Three particles on a line with contact forces, of masses 3, 1 and 1

In the 1D continuum (ħ = 1), three particles with masses 3, 1 and 1 have
H = p₁²/6 + p₂²/2 + p₃²/2 − δ(x₁₂) − 6δ(x₁₃) − 2δ(x₂₃).
E is the bottom of the spectrum at zero total momentum, with no exchange symmetry imposed. Here xᵢⱼ = xᵢ − xⱼ.

Final and intermediate bounds are rounded outwards (lower ones down, upper ones up). Percentage gaps come from the printed bounds.

1. Pairs. If the momentum k is conjugate to a separation x, the lowest level of ak² − gδ(x) is −g²/(4a). A sum of such terms is at least the sum of their minima, and repulsions can be dropped. If each particle splits its kinetic energy equally among its pairs, they get a = 1/3, 1/3, 1/2, and E ≥ −(1/(1/3) + 36/(1/3) + 4/(1/2))/4 = −29.75.

2. Better shares. Each of these momenta is conjugate to its pair's separation, and is squared using p₁ + p₂ + p₃ = 0:
k₁₂ = 0.07p₁ − 0.93p₂, k₁₂² = 0.07p₁² + 0.93p₂² − 0.0651p₃²
k₁₃ = p₁/3 − 2p₃/3, k₁₃² = p₁²/3 − 2p₂²/9 + 2p₃²/3
k₂₃ = 5p₂/6 − p₃/6, k₂₃² = −5p₁²/36 + 5p₂²/6 + p₃²/6
The kinetic energy is at least 0.251k₁₂² + 0.651k₁₃² + 0.493k₂₃², term by term:
p₁²: 0.07·0.251 + (1/3)·0.651 − (5/36)·0.493 ≤ 1/6
p₂²: 0.93·0.251 − (2/9)·0.651 + (5/6)·0.493 ≤ 1/2
p₃²: −0.0651·0.251 + (2/3)·0.651 + (1/6)·0.493 ≤ 1/2
So E ≥ −(1/0.251 + 36/0.651 + 4/0.493)/4 ≥ −16.85.

3. Local energy. The kinks of ψ = exp(−(1/4)(3|x₁₂| + 18|x₁₃| + 4|x₂₃|)) cancel every δ. With the particles in a given order, ψ decays along each gap at a rate that sums the coefficients across it. Let Q = Σ (change of rate at a particle)²/(its mass). With rates in units of 1/4, Hψ/ψ = −(1/32)Q. Up to symmetry the orders are
123: rates 21, 22; Q = 21²/3 + 1² + 22² = 632
132: rates 21, 7; Q = 21²/3 + 14² + 7² = 392
213: rates 7, 22; Q = 7² + 15²/3 + 22² = 608
By Barta's inequality the worst order, 123, gives E ≥ −(1/32)·632 = −19.75.

4. The same ψ as a trial state. An order's weight is its relative multiplicity (1 unless marked) over the product of its rates:
Σ weights = 1/462 + 1/147 + 1/154 = 25/1617 ≤ 0.015461,
Σ weights·Q = 632/462 + 392/147 + 608/154 = 1844/231 ≥ 7.9826,
so E ≤ −(1/32)·7.9826/0.015461 ≤ −16.13.

Result: −16.85 ≤ E ≤ −16.13. Relative to the trial state's total binding, 16.13, the gaps are 84.4% (equal shares), 4.5% (tuned shares) and 22.4% (local energy). Orders equivalent to 123 hold 14.0% of ψ², and those equivalent to 132, with the largest weight, hold 44.0%.

The same argument bounds each pair of fragments. Their largest Q add up to one of these values, each shown for one split:
23 and 1: 4² + 4² = 32
13 and 2: 18²/3 + 18² = 432
12 and 3: 3²/3 + 3² = 12
So the break-up threshold is at least −(1/32)·432 = −13.5, and the cluster is bound by at least 2.63.

Second case. Three particles with masses 3, 1 and 1 have
H = p₁²/6 + p₂²/2 + p₃²/2 − δ(x₁₂) − 2δ(x₁₃) − 2δ(x₂₃).

1. Pairs. If each particle splits its kinetic energy equally among its pairs, they get a = 1/3, 1/3, 1/2, and E ≥ −(1/(1/3) + 4/(1/3) + 4/(1/2))/4 = −5.75.

2. Better shares. Each of these momenta is conjugate to its pair's separation, and is squared using p₁ + p₂ + p₃ = 0:
k₁₂ = p₁/3 − 2p₂/3, k₁₂² = p₁²/3 + 2p₂²/3 − 2p₃²/9
k₁₃ = 0.4p₁ − 0.6p₃, k₁₃² = 0.4p₁² − 0.24p₂² + 0.6p₃²
k₂₃ = 5p₂/8 − 3p₃/8, k₂₃² = −15p₁²/64 + 5p₂²/8 + 3p₃²/8
The kinetic energy is at least 0.321k₁₂² + 0.537k₁₃² + 0.663k₂₃², term by term:
p₁²: (1/3)·0.321 + 0.4·0.537 − (15/64)·0.663 ≤ 1/6
p₂²: (2/3)·0.321 − 0.24·0.537 + (5/8)·0.663 ≤ 1/2
p₃²: −(2/9)·0.321 + 0.6·0.537 + (3/8)·0.663 ≤ 1/2
So E ≥ −(1/0.321 + 4/0.537 + 4/0.663)/4 ≥ −4.150.

3. Local energy. The kinks of ψ = exp(−(1/4)(3|x₁₂| + 6|x₁₃| + 4|x₂₃|)) cancel every δ. With rates in units of 1/4, Hψ/ψ = −(1/32)Q. Up to symmetry the orders are
123: rates 9, 10; Q = 9²/3 + 1² + 10² = 128
132: rates 9, 7; Q = 9²/3 + 2² + 7² = 80
213: rates 7, 10; Q = 7² + 3²/3 + 10² = 152
By Barta's inequality the worst order, 213, gives E ≥ −(1/32)·152 = −4.75.

4. The same ψ as a trial state.
Σ weights = 1/90 + 1/63 + 1/70 = 13/315 ≤ 0.041270,
Σ weights·Q = 128/90 + 80/63 + 152/70 = 1532/315 ≥ 4.8634,
so E ≤ −(1/32)·4.8634/0.041270 ≤ −3.682.

Result: −4.150 ≤ E ≤ −3.682. Relative to the trial state's total binding, 3.682, the gaps are 56.2% (equal shares), 12.7% (tuned shares) and 29.0% (local energy). Orders equivalent to 213 hold 34.6% of ψ², and those equivalent to 132, with the largest weight, hold 38.5%.

The same argument bounds each pair of fragments. Their largest Q add up to one of these values, each shown for one split:
23 and 1: 4² + 4² = 32
13 and 2: 6²/3 + 6² = 48
12 and 3: 3²/3 + 3² = 12
So the break-up threshold is at least −(1/32)·48 = −1.5, and the cluster is bound by at least 2.182.

Third case. Three particles with masses 3, 1 and 1 have
H = p₁²/6 + p₂²/2 + p₃²/2 − 2δ(x₁₂) − 6δ(x₁₃) − 3δ(x₂₃).

1. Pairs. If each particle splits its kinetic energy equally among its pairs, they get a = 1/3, 1/3, 1/2, and E ≥ −(4/(1/3) + 36/(1/3) + 9/(1/2))/4 = −34.5.

2. Better shares. Each of these momenta is conjugate to its pair's separation, and is squared using p₁ + p₂ + p₃ = 0:
k₁₂ = p₁/6 − 5p₂/6, k₁₂² = p₁²/6 + 5p₂²/6 − 5p₃²/36
k₁₃ = p₁/3 − 2p₃/3, k₁₃² = p₁²/3 − 2p₂²/9 + 2p₃²/3
k₂₃ = 3p₂/4 − p₃/4, k₂₃² = −3p₁²/16 + 3p₂²/4 + p₃²/4
The kinetic energy is at least 0.313k₁₂² + 0.626k₁₃² + 0.504k₂₃², term by term:
p₁²: (1/6)·0.313 + (1/3)·0.626 − (3/16)·0.504 ≤ 1/6
p₂²: (5/6)·0.313 − (2/9)·0.626 + (3/4)·0.504 ≤ 1/2
p₃²: −(5/36)·0.313 + (2/3)·0.626 + (1/4)·0.504 ≤ 1/2
So E ≥ −(4/0.313 + 36/0.626 + 9/0.504)/4 ≥ −22.04.

3. Local energy. The kinks of ψ = exp(−(3/2)(|x₁₂| + 3|x₁₃| + |x₂₃|)) cancel every δ. With rates in units of 3/2, Hψ/ψ = −(9/8)Q. Up to symmetry the orders are
123: rates 4, 4; Q = 4²/3 + 4² = 64/3
132: rates 4, 2; Q = 4²/3 + 2² + 2² = 40/3
213: rates 2, 4; Q = 2² + 2²/3 + 4² = 64/3
By Barta's inequality a worst order, 123, gives E ≥ −(9/8)·(64/3) = −24.

4. The same ψ as a trial state.
Σ weights = 1/16 + 1/8 + 1/8 = 0.3125,
Σ weights·Q = (64/3)/16 + (40/3)/8 + (64/3)/8 = 17/3 ≥ 5.6666,
so E ≤ −(9/8)·5.6666/0.3125 ≤ −20.39.

Result: −22.04 ≤ E ≤ −20.39. Relative to the trial state's total binding, 20.39, the gaps are 69.2% (equal shares), 8.1% (tuned shares) and 17.7% (local energy). Orders equivalent to 123 hold 20.0% of ψ², and those equivalent to 132, with the joint largest weight, hold 40.0%.

The same argument bounds each pair of fragments. Their largest Q add up to one of these values, each shown for one split:
23 and 1: 1² + 1² = 2
13 and 2: 3²/3 + 3² = 12
12 and 3: 1²/3 + 1² = 4/3
So the break-up threshold is at least −(9/8)·12 = −13.5, and the cluster is bound by at least 6.89.